A lower bound from overlapping impurity models for a 12-site piece of the triangular lattice in the Hubbard model

The sites, with one orbital each, lie on a triangular grid:

 1   2   3       4   5
   6   7   8   9  10
    11  12

The 20 nearest-neighbour bonds are 1–2–3, 4–5, 6–7–8–9–10, 11–12, 1–6, 2–6, 2–7, 3–7, 3–8, 4–9, 4–10, 5–10, 6–11, 7–11, 7–12 and 8–12. The Hamiltonian is H = −t Σ hᵢⱼ + U Σ nᵢ↑nᵢ↓, where hᵢⱼ = Σσ (c†ᵢσ cⱼσ + h.c.) hops along a bond. Here t = 1 and U = 4, so energies are in units of t.

We bound E₀, the lowest energy of this finite lattice model with 12 electrons, by writing H as small impurity models plus free electrons.

Bounds are rounded outwards (lower ones down, upper ones up). Gaps and their percentages come from the printed numbers.

The one-electron levels are −3.819, −2.629, −1.646, −1.039, −0.207, 0.406, 1 (twice), 1.261, 1.588, 1.879 and 2.206, so 12 free electrons close a shell below a gap of 0.594. The best determinant found, which breaks spin symmetry with |n↑ − n↓| up to 0.81, gives −6.927 and a Lanczos vector of spin 0 over 853,776 determinants gives E₀ ≤ −8.438. The difference, 1.511, serves as the correlation energy.

Let P be the spin-summed density matrix of free electrons at a temperature τ. For τ = 1, the best of seven tried for single sites, the chemical potential is 0.22 and the occupations, each rounded from its full value, are 1.97, 1.89, 1.73, 1.56, 1.21, 0.91, 0.63 (×2), 0.52, 0.41, 0.32 and 0.24. In P, site i is tied to just one other orbital, its bath fᵢ ∝ Σ Pᵢⱼcⱼ over j ≠ i. Since 4n↑n↓ = 2(n − 1)² + 2(n − 1), we take from H, for each site, the two-orbital piece 2(nᵢ − 1)² − vΣσ(c†ᵢσfᵢσ + h.c.) + a(nᵢ − 1) + b(Σσ f†ᵢσfᵢσ − 1), with fᵢ normalized. What remains has no interaction, and the lowest energies of all the parts add up to a lower bound, although the fᵢ overlap. A piece's lowest energy is taken over all electron numbers. Below, fᵢ is row i of 100P, rounded and without its smallest entries, for the first of the equivalent sites; v, a and b are tuned; and the slack is the piece's mean in the symmetry-averaged trial state less its bound.

sites | fᵢ ∝ | v | a | b | energy ≥ | slack
1 | 36c₂ + 36c₆ − 6c₇ − 5c₃ − 5c₁₁ − 4c₁₂ − 3c₈ | 0.5 | −0.54 | −0.28 | −0.4184 | 0.127
2 | 36c₁ + 34c₃ + 31c₆ + 27c₇ − 9c₁₂ − 8c₁₁ − 5c₈ − 3c₉ | 0.73 | −0.37 | −0.55 | −0.7722 | 0.158
3 | 34c₂ + 33c₈ + 31c₇ − 10c₁₁ − 8c₆ − 7c₁₂ − 5c₁ − 2c₄ − 2c₉ − 2c₁₀ | 0.63 | −0.41 | −0.39 | −0.6087 | 0.149
4, 10 | 36c₅ + 35c₁₀ + 34c₉ − 2c₃ − 2c₈ − 2c₁₂ | 0.64 | −0.39 | −0.44 | −0.6245 | 0.088
5 | 36c₄ + 36c₁₀ − 6c₉ − 4c₈ | 0.52 | −0.53 | −0.3 | −0.4462 | 0.159
6 | 36c₁ + 34c₁₁ + 31c₂ + 27c₇ − 9c₈ − 8c₃ − 6c₁₂ | 0.71 | −0.3 | −0.53 | −0.7409 | 0.162
7 | 31c₃ + 31c₁₁ + 30c₁₂ + 28c₈ + 27c₂ + 27c₆ − 6c₁ − 3c₉ | 1.05 | −0.29 | −1.01 | −1.3709 | 0.148
8 | 36c₉ + 33c₃ + 33c₁₂ + 28c₇ − 9c₆ − 6c₁₁ − 5c₂ − 4c₅ − 3c₁ − 2c₄ − 2c₁₀ | 0.66 | −0.4 | −0.36 | −0.6562 | 0.178
9 | 36c₈ + 34c₄ + 34c₁₀ − 6c₅ − 3c₂ − 3c₇ − 3c₁₁ − 2c₃ − 2c₁₂ | 0.66 | −0.65 | −0.44 | −0.6594 | 0.200
11 | 35c₁₂ + 34c₆ + 31c₇ − 10c₃ − 8c₂ − 6c₈ − 5c₁ − 3c₉ | 0.61 | −0.41 | −0.39 | −0.5775 | 0.145
12 | 35c₁₁ + 33c₈ + 30c₇ − 9c₂ − 7c₃ − 6c₆ − 4c₁ − 2c₄ − 2c₉ − 2c₁₀ | 0.5 | −0.43 | −0.29 | −0.4159 | 0.171

The 12 pieces add up to at least −7.9153. H's one-body matrix less theirs has eigenvalues e = 0.125, 0.627, 0.687, 0.794, 0.795, 0.797, 0.799, 0.802, 0.883, 1.187, 1.343 and 1.691, and the remainder is Σ e(n − 1) over those orbitals. With 12 electrons Σ e(n − 1) is at least −2.881, so E₀ ≥ −2.881 − 7.9153 = −10.7963. The 12 pieces' slacks add up to 1.773, which is 75% of the 2.3583 between this and the upper bound. The pieces take so much hopping that the gap at the Fermi level shrinks from 0.594 to almost nothing in the remainder.

With P unrounded, τ sets how far the baths reach. A piece can also be a bond with its baths (orthogonalized to it and each other), any one-body terms and tuned shares of U. Each bound is found and verified in about 0.2 s for sites and 2.0 s for bonds, and gaps are shares of the correlation energy.

τ | neighbours' share of Σ Pᵢⱼ², i ≠ j | E₀ ≥ from 12 sites | gap | E₀ ≥ from 20 bonds | gap
0.1 | 77% | −12.232 | 251% | −10.186 | 116%
0.2 | 81% | −11.767 | 220% | −10.134 | 112%
0.3 | 85% | −11.394 | 196% | −10.081 | 109%
0.5 | 90% | −10.976 | 168% | −9.970 | 101%
0.7 | 93% | −10.841 | 159% | −9.857 | 94%
1 | 97% | −10.760 | 154% | −9.755 | 87%
2 | 99.5% | −10.850 | 160% | −9.740 | 86%

Without baths, the bounds and gaps are −17.099 (573%) for sites, −15.550 (471%) for bonds and −12.256 (253%) for triples. At best, −9.740 ≤ E₀ ≤ −8.438. At other U, the best of those temperatures give:

U | best determinant | E₀ ≤ | τ | E₀ ≥ from sites | gap | τ | E₀ ≥ from bonds | gap
0.5 | −16.2795 | −16.3184 | 0.1 | −16.4348 | 299% | 0.1 | −16.3622 | 113%
1 | −14.703 | −14.862 | 0.1 | −15.324 | 291% | 0.1 | −15.014 | 96%
2 | −11.617 | −12.241 | 0.7 | −13.485 | 199% | 0.1 | −12.848 | 97%
8 | −3.676 | −4.736 | 2 | −7.598 | 270% | 2 | −6.127 | 131%